An image state outside a dielectric in a pressing field

The image charge is 0.5, so v = 0.125/z. In atomic units H = −½ d²/dz² + V on the continuum z > 0, with a hard wall at 0 and V = −v + 0.0001z. Enclose E, the lowest level.

Bounds are rounded outwards (lower ones down, upper ones up), and coefficients so as to lower each tangent and raise the parabola; even an exact value may get a small safety margin. Gaps and percentages come from the printed numbers.

Since V ≥ −0.125/z, the Coulomb level with no nodes, n = 1, gives E ≥ −0.125²/(2·1²) = −1/128. V is convex in 1/z, so it lies above its tangent at z = 7.8, 0.00155 − 0.1311/z. Hence E ≥ 0.00155 − 0.1311²/(2·1²) ≥ −0.00705. V is concave in z², so it lies below the parabola −0.01174 + 0.00002186z² that touches at z = 15. Its frequency is ω = √0.00004372, so E ≤ −0.01174 + 1.5ω ≤ −0.00182.

The positive function ψ = z (z + 390)^(117) exp(−0.425z) has
  Hψ/ψ = V − 0.0903125 + 0.125/z + 50.025/(z + 390) − 6786/(z + 390)².
Interval arithmetic shows that this exceeds −0.00671 everywhere, so by Barta's theorem E does too.
Some values, each from the unrounded v:
z | V | tangent | parabola | Hψ/ψ
0.3 | −0.417 | −0.435 | −0.0117 | −0.00666
1 | −0.125 | −0.130 | −0.0117 | −0.00666
3 | −0.0414 | −0.0422 | −0.0115 | −0.00666
6 | −0.0202 | −0.0203 | −0.0110 | −0.00666
8 | −0.0148 | −0.0148 | −0.0103 | −0.00666
10 | −0.0115 | −0.0116 | −0.00955 | −0.00666
20 | −0.00425 | −0.00501 | −0.00300 | −0.00667
30 | −0.00117 | −0.00282 | 0.00793 | −0.00667
60 | 0.00392 | −6.35e-4 | 0.0670 | −0.00666

Temple's E ≥ ⟨H⟩ − variance/(ρ − ⟨H⟩) needs a floor ρ under all but one level. The tangent at z = 22, with n = 2, gives 0.004399 − 0.1735²/(2·2²) ≥ 0.000636. That is used as ρ. The trial φ = z (1 + 0.035z)exp(−0.16z) has Hφ = z (−0.005975 − 0.000448z)exp(−0.16z) + (V + 0.125/z)φ, so ⟨H⟩ ≈ 0.00901 − 0.01677 + 0.00110 = −0.00666, the first term being kinetic, with variance 2.80e-8. Subtracting 2.80e-8/0.00730 gives E ≥ −0.00667.

Lehmann's and Ritz's bounds from z (1 + (α − 0.125)z)exp(−αz), with a geometric sequence of α chosen afresh in each row. The moments (uncertified) are Ritz's, and the variance is that of the mixture with the highest Temple bound. Gaps are relative to the last ⟨v⟩.
functions | first α | ratio | ⟨z⟩ | ⟨v⟩ | variance | lower | upper | gap/⟨v⟩ | seconds, given the α
1 | 0.16 | – | 11.0 | 0.0168 | 2.8e-8 | −0.0066662 | −0.0066623 | 2.3e-4 | 0.009
2 | 0.12 | 1.2 | 11.1 | 0.0167 | 3.4e-9 | −0.00666360 | −0.00666336 | 1.4e-5 | 0.01
3 | 0.12 | 1.3 | 11.1 | 0.0166 | 3.0e-10 | −0.006663449 | −0.006663425 | 1.4e-6 | 0.01
5 | 0.09 | 1.3 | 11.1 | 0.0166 | 1.8e-12 | −0.00666343011 | −0.00666342986 | 1.5e-8 | 0.02

So −0.00666343011 ≤ E ≤ −0.00666342986. Half of the variance comes from z < 4.5 with one function, and from z < 29 with 5. Relative to ⟨v⟩, the earlier lower bounds fall short of the best upper one by 6.9% (Coulomb), 2.3% (tangent) and 0.28% (Barta).

Some low levels:
level | tangent | parabola | lower | upper
1 | −0.00705 | −0.00182 | −0.006664 | −0.006663
2 | 0.000636 | 0.0047 | 0.001810 | 0.001811
3 | 0.003593 | 0.008119 | 0.005588 | 0.005589
4 | 0.00564 | 0.010821 | 0.008403 | 0.008405